Bottom of the lowest band, from local energies, in a simple cubic lattice with space group Pn3̄m

A particle in the infinite continuum has H = −∇² + V, where

V = 2 C₁ + 0.6 C₂ − 0.5 C₃
C₁ = cos x cos y cos z
C₂ = cos 2x + cos 2y + cos 2z
C₃ = cos 2x sin y sin z + cyclic

Lengths are in units of a/2π and energies of (2πħ/a)²/2m, for a cube of side a. Reciprocal vectors G = (h, j, l) have integer entries, and |G|² = h² + j² + l². Bound the least energy E₀, which is measured from V's mean. “+ cyclic” adds the two images, under x → y → z → x, of all the terms before it in its sum.

Bounds are rounded outwards (lower ones down, upper ones up). Percentages come from the printed numbers.

Term by term V ≥ −(2×1 + 0.6×3 + 0.5×3) = −5.3, and subdividing the cell proves V ≥ v = −2.31. To improve on E₀ ≥ −2.31, write H = (∇ + ∇S)†·(∇ + ∇S) + ε, with S real and periodic. Here ε = V + ∇²S − |∇S|² is the local energy of exp(−S). The first term is nonnegative and annihilates exp(−S), so min ε ≤ E₀ ≤ max ε (Barta).

Build S from C₁, C₂ and C₃. Each symmetrized wave C below has −∇²C = tC, so its coefficient in ∇Cᵢ·∇Cⱼ is that in CᵢCⱼ times (tᵢ + tⱼ − t)/2.

wave | t | size at most
C₁ | 3 | 1
C₂ | 4 | 3
C₃ | 6 | 3
C₄ = cos(x + y) − cos(x − y) + cyclic | 2 | 6
C₅ = cos(2x + 2y) + cos(2x − 2y) + cyclic | 8 | 6
C₆ = sin 2x sin 2y cos z + cyclic | 9 | 3
C₇ = sin 3x sin y + sin 3x sin z + cyclic | 10 | 6
C₈ = cos 3x cos y cos z + cyclic | 11 | 3
C₉ = cos 2x cos 2y cos 2z | 12 | 1
C₁₀ = sin 3x cos 2y sin z + sin 3x sin y cos 2z + cyclic | 14 | 6
C₁₁ = cos 4x + cos 4y + cos 4z | 16 | 3
C₁₂ = cos 3x sin 2y sin 2z + cyclic | 17 | 3
C₁₃ = cos 4x sin y sin z + cyclic | 18 | 3
C₁₄ = cos(3x + 3y) − cos(3x − 3y) + cyclic | 18 | 6
C₁₅ = cos 4x cos 2y + cos 4x cos 2z + cyclic | 20 | 6
C₁₆ = sin 3x sin 3y cos 2z + cyclic | 22 | 3
C₁₇ = cos 4x cos 2y cos 2z + cyclic | 24 | 3

C₁² = 1/8 + (1/8) C₂ + (1/16) C₅ + (1/8) C₉, so |∇C₁|² = 3/8 + (1/8) C₂ − (1/16) C₅ − (3/8) C₉
C₁C₂ = (3/2) C₁ + (1/2) C₈, so ∇C₁·∇C₂ = 3 C₁ − C₈
C₁C₃ = (1/8) C₆ + (1/8) C₁₂, so ∇C₁·∇C₃ = −(1/2) C₁₂
C₂² = 3/2 + C₅ + (1/2) C₁₁, so |∇C₂|² = 6 − 2 C₁₁
C₂C₃ = −(1/4) C₄ − C₃ + (1/2) C₁₀ + (1/2) C₁₃, so ∇C₂·∇C₃ = −C₄ − 2 C₃ − C₁₀ − 2 C₁₃
C₃² = 3/8 − (1/8) C₄ − (1/4) C₂ − (1/4) C₃ + (1/16) C₅ − (1/4) C₇ + (1/4) C₁₀ + (1/8) C₁₁ − (1/8) C₁₄ − (1/8) C₁₅ − (1/4) C₁₆ + (1/8) C₁₇, so |∇C₃|² = 9/4 − (5/8) C₄ − C₂ − (3/4) C₃ + (1/8) C₅ − (1/4) C₇ − (1/4) C₁₀ − (1/4) C₁₁ + (3/8) C₁₄ + (1/2) C₁₅ + (5/4) C₁₆ − (3/4) C₁₇

For S = s₁C₁ + s₂C₂ + s₃C₃, ε has mean −0.375 s₁² − 6 s₂² − 2.25 s₃², and its terms include C₁ times 2 − 3 s₁ − 6 s₁s₂, C₂ times 0.6 − 4 s₂ − 0.125 s₁² + s₃² and C₃ times −0.5 − 6 s₃ + 4 s₂s₃ + 0.75 s₃².

The coefficients 2/3, 0.15 and −1/12 would make ∇²S cancel V. Tuned for a term-by-term estimate, S = 0.52 C₁ + 0.14 C₂ − 0.091 C₃ gives
ε = −0.23763225 + 0.0032 C₁ + 0.014481 C₂ + 0.00125075 C₃ − 0.020304375 C₄ + 0.015864875 C₅ + 0.00207025 C₇ + 0.1456 C₈ + 0.1014 C₉ − 0.02340975 C₁₀ + 0.04127025 C₁₁ − 0.04732 C₁₂ − 0.05096 C₁₃ − 0.003105375 C₁₄ − 0.0041405 C₁₅ − 0.01035125 C₁₆ + 0.00621075 C₁₇.
The waves add up to at most 1.4704 in size, so E₀ ≥ −1.709.

Tuned for the true minimum, S = 0.41 C₁ + 0.12 C₂ − 0.082 C₃ gives
ε = −0.1645665 + 0.4748 C₁ + 0.1057115 C₂ − 0.042317 C₃ − 0.0154775 C₄ + 0.00966575 C₅ + 0.001681 C₇ + 0.0984 C₈ + 0.0630375 C₉ − 0.017999 C₁₀ + 0.030481 C₁₁ − 0.03362 C₁₂ − 0.03936 C₁₃ − 0.0025215 C₁₄ − 0.003362 C₁₅ − 0.008405 C₁₆ + 0.005043 C₁₇.
Subdivision proves −0.471 ≤ ε ≤ 1.14 everywhere.

Since min ε is concave in S, it can be maximized numerically, and then proved by subdivision. The listed waves join S in order of their terms' sizes in the last ε above. The shortfall is measured from the upper end of −0.2355 ≤ E₀ ≤ −0.2354, which Ritz's method and a Schur complement give in 743 fully symmetric functions (the ground state is positive, so it has that symmetry).

waves in S | rounded coefficients of C₁, C₂, C₃ | E₀ ≥ | relative shortfall | time
C₁, C₂ and C₃ | 0.41, 0.12, −0.081 | −0.456 | 94% | 0.5 s
+ C₈, C₁₃ | 0.44, 0.13, −0.088 | −0.377 | 60% | 2.8 s
+ C₄, C₁₀, C₁₂ | 0.45, 0.13, −0.079 | −0.341 | 45% | 0.9 s
+ C₅, C₉, C₁₁, C₁₅, C₁₆ | 0.49, 0.14, −0.089 | −0.264 | 12% | 0.8 s
+ C₆, C₇, C₁₄, C₁₇ | 0.49, 0.14, −0.088 | −0.252 | 7.1% | 1.1 s

Second-order perturbation theory gives −2²×(1/8)/3 − 0.6²×(3/2)/4 − 0.5²×(3/8)/6 ≈ −0.3173, which is provably too low, by about 35% of |E₀|.

Scale V by λ, and compare the first row's bound and relative shortfall with those of the Schur complement on the 5 functions of least t, which lowers λV among the rest to a floor proved afresh for each λ. Barta's bounds use the unrounded coefficients.

λ | E₀ at most | floor of λV | rounded coefficients in S | Barta | Schur
0.25 | −0.0181389 | −0.576 | 0.15, 0.036, −0.022 | −0.0385 (112%) | −0.0181441 (0.029%)
1 | −0.2354 | −2.31 | 0.41, 0.12, −0.081 | −0.456 (94%) | −0.2392 (1.6%)
4 | −2.74 | −9.21 | 0.65, 0.39, −0.20 | −3.73 (36%) | −4.53 (65%)
16 | −22.4 | −36.9 | 1.2, 0.93, −0.42 | −23.8 (6.3%) | −38.0 (70%)

Barta's bound is the higher only at λ = 4 and 16.